The equation of state of the spinless t–V model on a chain with four-rings and three sites per cell

Spinless fermions move on an infinite one-dimensional lattice with sites A, B and C in each cell. Each cell's bonds, with the far end's cell offset in brackets, are of four types:
  α: A–C
  β: B–C
  γ: A–A(1)
  δ: C–C(1)
Coordination numbers are 3 for A, 1 for B, and 4 for C.

  H = Σ_bonds [−t T_ij + V n_i n_j],

with T_ij = c†_i c_j + h.c. and n_i = c†_i c_i. Here t = 1 and V = 1. Let e(n) be the ground-state energy per site at n fermions per site. What do bounds on it prove about the chemical potential, the charge gap at n = 2/3 and phase separation?

Bounds are rounded outwards (lower ones down, upper ones up), the lines' intercepts down, trial values Φ up and the exact e(1) in the safe direction. Percentages come from the printed numbers.

Lower bounds come from Anderson's argument. In a symmetry-averaged state equivalent terms have equal means, so one cell of H − μ Σ n_i has the same mean as any cluster operator h with the same total coefficient for each type of term. That mean is at least the lowest level of h over all particle numbers. The coefficients are optimized on the sites A0 C0 A1 B1 C1 C2, and then on A0 C0 A1 B1 C1 A2 B2 C2 A3 B3 C3 A4 C4, there with T_ij and n_i n_j allowed on further pairs, in 4 s a point. Sites are named by position, so B1 is site B of cell 1. Upper bounds are from matrix-product states of bond dimension up to 56. The gap between the two is given relative to the energy that the upper bound gains over uncorrelated sites, filled at random.

At n = 2/3, with sites numbered from 1 as listed, the coefficients on six sites, at μ = 2.91, round to
  h = −0.43 T_12 − 0.57 T_35 − T_45 − T_13 − 0.66 T_25 − 0.34 T_56 + 0.27 n_1 n_2 + 0.73 n_3 n_5 + n_4 n_5 + n_1 n_3 + 0.24 n_2 n_5 + 0.76 n_5 n_6 − 1.35 n_1 − 1.56 n_3 − 2.91 n_4 − 0.19 n_2 − 2.27 n_5 − 0.45 n_6.
With 0, 1, 2, … fermions the lowest levels are about 0.00, −3.78, −6.17, −6.914, −6.916, −6.42, −4.73. The proved minimum gives e ≥ [−6.9157 + 2.91 × 2]/3 ≥ −0.3653. A separate certificate, not shown, has less rounded coefficients, and its own minimum over all particle numbers gives −0.3650.

The table's other lower bounds, including all those on 13 sites, come from separate certificates that are not shown. Unless stated otherwise, what follows uses the better lower bound in each row. Each certificate holds at every density, as a line of slope μ below e(n).
n | lower bound, 6 sites | lower bound, 13 sites | upper bound | uncorrelated sites | gap | the better bound's line
1/9 | −0.3523 | −0.3216 | −0.3119 | 0.0165 | 3.0% | −0.0724 − 2.243n
1/6 | −0.4828 | −0.4129 | −0.4003 | 0.0370 | 2.9% | −0.2369 − 1.056n
1/3 | −0.6565 | −0.5191 | −0.5038 | 0.1481 | 2.3% | −0.4578 − 0.184n
4/9 | −0.6726 | −0.5358 | −0.5255 | 0.2634 | 1.3% | −0.5203 − 0.035n
1/2 | −0.6541 | −0.5152 | −0.5016 | 0.3333 | 1.6% | −0.9457 + 0.861n
2/3 | −0.3650 | −0.2349 | −0.2112 | 0.5926 | 2.9% | −1.8449 + 2.415n
7/9 | 0.0498 | 0.1192 | 0.1356 | 0.8066 | 2.4% | −2.8885 + 3.867n
5/6 | 0.2866 | 0.3396 | 0.3522 | 0.9259 | 2.2% | −3.2329 + 4.287n
8/9 | 0.5836 | 0.6170 | 0.6271 | 1.0535 | 2.4% | −4.4906 + 5.746n
Exactly, e(0) = 0 and e(1) = 4/3.

Since e is convex, its slopes on either side of n lie between those of any chords to a lower and a higher density. The best chords give:
  n = 1/9: μ ≥ (−0.3216 − 0)/(1/9) ≥ −2.90 and μ ≤ (−0.4003 + 0.3216)/(1/18) ≤ −1.41
  n = 1/6: μ ≥ (−0.4129 + 0.3119)/(1/18) ≥ −1.82 and μ ≤ (−0.5038 + 0.4129)/(1/6) ≤ −0.54
  n = 1/3: μ ≥ (−0.5191 + 0.4003)/(1/6) ≥ −0.72 and μ ≤ (−0.5255 + 0.5191)/(1/9) ≤ −0.05
  n = 4/9: μ ≥ (−0.5358 + 0.5038)/(1/9) ≥ −0.29 and μ ≤ (−0.5016 + 0.5358)/(1/18) ≤ 0.62
  n = 1/2: μ ≥ (−0.5152 + 0.5255)/(1/18) ≥ 0.18 and μ ≤ (−0.2112 + 0.5152)/(1/6) ≤ 1.83
  n = 2/3: μ ≥ (−0.2349 + 0.5016)/(1/6) ≥ 1.60 and μ ≤ (0.1356 + 0.2349)/(1/9) ≤ 3.34
  n = 7/9: μ ≥ (0.1192 + 0.2112)/(1/9) ≥ 2.97 and μ ≤ (0.3522 − 0.1192)/(1/18) ≤ 4.20
  n = 5/6: μ ≥ (0.3396 − 0.1356)/(1/18) ≥ 3.67 and μ ≤ (0.6271 − 0.3396)/(1/18) ≤ 5.18
  n = 8/9: μ ≥ (0.6170 − 0.3522)/(1/18) ≥ 4.76 and μ ≤ (1.3334 − 0.6170)/(1/9) ≤ 6.45
The charge gap at n = 2/3, the jump of the slope, is at most 3.34 − 1.60 = 1.74. Chords cannot show that it is positive.

If two densities coexist, e is linear between them. That rules out these pairs, and any that enclose them:
  0 and 1/6: mixed with weights 1/3 and 2/3, they have energy at least −0.2753, but e(1/9) ≤ −0.3119;
  1/9 and 1/3: mixed with weights 3/4 and 1/4, they have energy at least −0.3710, but e(1/6) ≤ −0.4003;
  1/6 and 4/9: mixed with weights 2/5 and 3/5, they have energy at least −0.4867, but e(1/3) ≤ −0.5038;
  1/3 and 1/2: mixed with weights 1/3 and 2/3, they have energy at least −0.5165, but e(4/9) ≤ −0.5255;
  4/9 and 2/3: mixed with weights 3/4 and 1/4, they have energy at least −0.4606, but e(1/2) ≤ −0.5016;
  1/2 and 7/9: mixed with weights 2/5 and 3/5, they have energy at least −0.1346, but e(2/3) ≤ −0.2112;
  2/3 and 5/6: mixed with weights 1/3 and 2/3, they have energy at least 0.1481, but e(7/9) ≤ 0.1356;
  7/9 and 8/9: mixed with weights 1/2 and 1/2, they have energy at least 0.3681, but e(5/6) ≤ 0.3522;
  5/6 and 1: mixed with weights 2/3 and 1/3, they have energy at least 0.6708, but e(8/9) ≤ 0.6271.

At a given μ the density minimizes e − μn. A line a + sn and a trial value Φ of e − μn then require a + (s − μ)n ≤ Φ.
  At μ = −0.5 the state with n = 1/3 reaches −0.3371, so n ≥ (−0.3371 + 0.2369)/(−1.056 + 0.5) ≥ 0.18 and n ≤ (−0.3371 + 0.4578)/(−0.184 + 0.5) ≤ 0.39.
  At μ = 1 the state with n = 1/2 reaches −1.0016, so n ≥ (−1.0016 + 0.5203)/(−0.035 − 1) ≥ 0.46 and n ≤ (−1.0016 + 1.8449)/(2.415 − 1) ≤ 0.60.
  At μ = 2.5 the state with n = 2/3 reaches −1.8778, so n ≥ (−1.8778 + 0.9457)/(0.861 − 2.5) ≥ 0.56 and n ≤ (−1.8778 + 2.8885)/(3.867 − 2.5) ≤ 0.74.
  At μ = 4 the state with n = 5/6 reaches −2.9811, so n ≥ (−2.9811 + 1.8449)/(2.415 − 4) ≥ 0.71 and n ≤ (−2.9811 + 4.4906)/(5.746 − 4) ≤ 0.87.